How much frustration a ferromagnet on a modulated simple cubic lattice survives, J = (−1, −0.25, J₃, −1)

Spins 1/2 sit on an infinite simple cubic lattice with a periodic pattern of couplings. Its 3D cell has four sites (A1, A2, B1, B2), and B2(0,0,−1) is B2 shifted by (0,0,−1) cells. Each cell's twelve bonds form four symmetry classes:
class 1, J₁ = −1: A1–B1, A1–B2(0,0,−1), A2–B1(−1,1,0), A2–B2(−1,0,0) (making chains)
class 2, J₂ = −0.25: B1–B2, B1–B2(0,−1,−1) (making chains)
class 3, J₃ > 0: A1–B1(−1,0,0), A1–B2(−1,0,−1), A2–B1(0,1,0), A2–B2 (making chains)
class 4, J₄ = −1: A1–A2, A1–A2(0,−1,−1) (making chains)
H = Σ J Sᵢ·Sⱼ counts each bond once, with ħ = 1. Bound J₃*, the largest J₃ at which the fully polarized state is a ground state.

Bounds are rounded outwards (lower ones down, upper ones up), and a tiny safety margin can shift even round values. Gaps and percentages come from the printed bounds.

Let p₁, p₂, p₃, p₄ average the singlet projector Π = 1/4 − S·S by class. A cell's energy exceeds the polarized state's by 4p₁ + 0.5 p₂ − 4J₃p₃ + 2p₄. Three spins obey aΠ₁₂ + bΠ₂₃ ≥ Π₁₃/(1/a + 1/b) for a, b > 0, like conductances in series. The path A1–A2–B2(−1,0,0)–B1(−1,0,0) spans a class-3 bond. Sharing each ferromagnetic coupling among that path's symmetry copies gives 1 to its one class-1 bond, 1/8 to its one class-2 bond and 1/2 to its one class-4 bond. So J₃* ≥ 1/(1 + 8 + 2) = 1/11.

To test a magnon, tilt the spins by small angles proportional to u = 5, 5, 4, −4 on A1, A2, B1, B2, changing sign with each step along the first, second or third axis. A bond's Π is then proportional to (Δu)², and by class Σ(Δu)² is 4 × 1² = 4, 2 × 8² = 128, 4 × 9² = 324 and 0. So J₃* ≤ (4 + 0.25 × 128)/324 = 1/9 < 0.112.

Each of these optimized states lies below the polarized one for J₃ over its entry, by interval arithmetic.
state | J₃* ≤
eight unentangled spins, repeated by (1,1,0) (1,0,1) (0,1,1), with p₃ = 0.31 | 0.120
one 16-site cluster, repeated by (2,−1,−1) (1,1,0) (1,0,1), with p₃ = 0.46 | 0.120
one 16-site cluster joined by four 4-site gates, repeated by (2,−1,−1) (1,1,0) (1,0,1), with p₃ = 0.51 | 0.118
A search for compact bound states of two, three or four magnons found none that beats one magnon.

Spread the coefficients of 4p₁ + 0.5 p₂ − 4J₃p₃ + 2p₄ over a cluster to make an operator W, perhaps with added terms whose weights cancel over equivalent places. If W ≥ 0, then summing its symmetry copies shows that no state lies below the polarized one, so J₃* ≥ J₃. Here are six of 50 clusters tried with tuned weights, each the best trade-off of bound and simplicity in its size range, except V, picked as a weaker contrast:
I, a square with one of its 16 neighbours: A1, A2, B2, B1, A1(0,0,1)
II, a hexagon with two of its 20 neighbours: A1, A2, B2, A1(0,0,1), A2(0,−1,0), B1(−1,0,0), B1, B2(−1,0,0)
III, a square with seven of its 16 neighbours: A1, A2, B2, B1, A1(0,0,1), A2(0,−1,0), B1(−1,0,0), B2(−1,0,0), A2(1,0,0), B1(0,1,0), B2(0,0,−1)
IV, a square with nine of its 16 neighbours: A1, A2, B2, B1, A1(0,0,1), A2(0,−1,0), B1(−1,0,0), B2(−1,0,0), A1(1,0,0), A2(1,0,0), B1(0,1,0), B2(0,0,−1), A2(1,−1,0)
V, B1 with its six neighbours and six further sites: B1, A1, A2(1,−1,0), A1(1,0,0), A2(0,−1,0), B2, B2(0,−1,−1), B1(1,0,0), B1(−1,0,0), A1(0,−1,0), A1(0,0,1), A2(1,0,0), A2(1,−1,−1)
VI, a class-4 bond with eight of its ten neighbours and four further sites: A1, A2, B1, B2(−1,0,0), B2(0,0,−1), B1(−1,1,0), B2, B1(−1,0,0), B1(0,1,0), B2(−1,0,−1), A1(0,1,0), A1(0,0,1), A2(0,−1,0), A2(0,0,−1)
The table has the best J₃ at which a search by Newton's method certified each, to 0.001, with the number of free weights in brackets.
cluster | sites | equal weights | tuned weights | added pair terms | added four-site terms | gap relative to 0.112 | seconds
I | 5 | 0.083 | 0.090 (1) | 0.090 (2) | none free | 20% | 0.2
II | 8 | 0.098 | none free | none free | none free | 13% | 0.3
III | 11 | 0.099 | 0.103 (13) | 0.104 (30) | not run | 7.1% | 12
IV | 13 | 0.100 | 0.103 (17) | 0.104 (49) | not run | 7.1% | 62
V | 13 | 0.069 | 0.090 (3) | 0.099 (6) | not run | 12% | 6
VI | 14 | 0.102 | 0.104 (3) | 0.105 (7) | not run | 6.3% | 10

At J₃ = 0.1, number the sites of VI from 1 to 14 and share out these weights evenly:
Π, class 1, total 4: 3.2 over 1–3, 1–5, 2–4, 2–6; 0.8 over 7–12, 8–13, 9–11, 10–14
Π, class 2, total 0.5: 0.5 over 3–7, 4–8, 5–9, 6–10
Π, class 3, total −0.4: −0.3 over 1–8, 1–10, 2–7, 2–9; −0.1 over 3–13, 4–12, 5–14, 6–11
Π, class 4, total 2: 1.8 over 1–2; 0.2 over 11–14, 12–13
Interval Cholesky factorization proves W ≥ 0.0023 outside the polarized multiplet, where it vanishes, so J₃* ≥ 0.1. The table's 0.104 comes from a separate certificate at that J₃, with the weights tuned to seven decimals.

The best lower bound is the table's entry for VI with added pair terms, whose certificate isn't printed. So 0.105 ≤ J₃* ≤ 0.112. Cluster VI closes 67% of the distance from 1/11 to 0.112. No state tried beats the single magnon's 0.112, but the bounds leave room for one.